Stark shift of 2,3-dimethylpyrazine at 40 kV/cm

Treat 2,3-dimethylpyrazine (SMILES Cc1nccnc1C) as a rigid rotor with principal axes a, b and c, ignoring nuclear spin. Its calculated dipole (B3LYP/def2-SVPD) is 0.93 D along the a axis. With no angular momentum about the field, a state is a function of the field's direction n = (x, y, z) in the frame (a, b, c). In GHz, with its rounded rotational constants, a coupling of 0.5034 per D·kV/cm and L = −i n×∇ on the unit sphere,

H = 3.19 L_x² + 2.33 L_y² + 1.37 L_z² − 18.7x.

Bound its lowest eigenvalue E, and how well 40 kV/cm orients the dipole. All claims are about this model, not about experiment.

Bounds, including derived ones and any figure marked "at least", are rounded outwards (lower ones down, upper ones up). Gaps and percentages come from the printed bounds.

The field term alone gives E ≥ −18.7. To use the kinetic energy, take Barta's bound E ≥ min Hψ/ψ with ψ = exp(k·n). The linear part of this local energy is (3.7k_x − 18.7)x, when k_y = k_z = 0, and the rest is −3.19(n×k)_x² − 2.33(n×k)_y² − 1.37(n×k)_z². Cancelling the linear part, with k ≈ (5.05, 0, 0), proves E ≥ −59.6, worse than before. The better choice k = (1.8, 0, 0) has

Hψ/ψ ≈ −12.04x − 4.4388y² − 7.5492z².

Add 7.55(x² + y² + z² − 1), which is zero, and complete the squares:

7.55(x − 0.7974)² + 3.111y² + 0.0008z² − 12.3501.

Done in exact fractions, this gives E ≥ −12.351.

From above, k = (2.2, 0, 0) has |⟨n⟩| = coth 2|k| − 1/(2|k|) = 0.7730288, with |k| = 2.200000, and energy (0.7730288/2.200000)(1.85·2.2² − 18.7·2.2). Hence E ≤ −11.309.

For a convergent ladder, keep the spherical harmonics up to J, and within the rest replace the field term by its minimum, −18.7. That lowers H and leaves only shell J + 1 coupled; higher shells lie above 1.37(J + 2)(J + 3) − 18.7. At J = 0 the coupled levels solve E = −18.7²/[3(−15.00 − E)], the rest of shell 1 lies at −14.14 and −13.18, and the bound is the least of all these.

J | lower | Ritz (upper) | gap/|E| | time
0 | −21 | 0 | 185% | 7 ms
1 | −15.7 | −9.1 | 58% | 6 ms
2 | −11.82 | −11.06 | 6.7% | 8 ms
3 | −11.373 | −11.338 | 0.31% | 8 ms
4 | −11.35857 | −11.35761 | 0.0085% | 8 ms
5 | −11.358283 | −11.358266 | 0.00015% | 10 ms
6 | −11.358280 | −11.358279 | 8.8×10⁻⁶% | 10 ms

So the exponentials miss E by 8.7% from below and 0.43% from above, and the ladder passes them at J = 2 and J = 3. Second-order perturbation theory, −(18.7²/3.7)/3 = −31.5, is too low by at least 20. Harmonic libration about the field, with quanta 7.158 and 9.335, gives half their sum less 18.7, or −10.45, too high by at least 0.90.

E is concave in the field, and its slope against the relative field is −18.7⟨cos⟩, for the angle between dipole and field. At 39.6 and 40.4 kV/cm it is at least −11.21293 and −11.50385, against at most −11.35827 midway. So (−11.21293 + 11.35827)/0.01 ≤ 18.7⟨cos⟩ ≤ (−11.35827 + 11.50385)/0.01, and for 2,3-dimethylpyrazine ⟨cos⟩ lies in [0.7772, 0.7786]. The next eigenvalue of this H, 3.7 above E without a field, lies in [−2.610461, −2.610457] by the last row's matrices, which is 8.74781 to 8.74783 above it.

Gaps and ratios use the printed bounds unless stated. Intermediate decimals and uncertified values are each rounded from full precision. The comparisons with E use the table's best bounds, which are tighter than the worked exponentials'.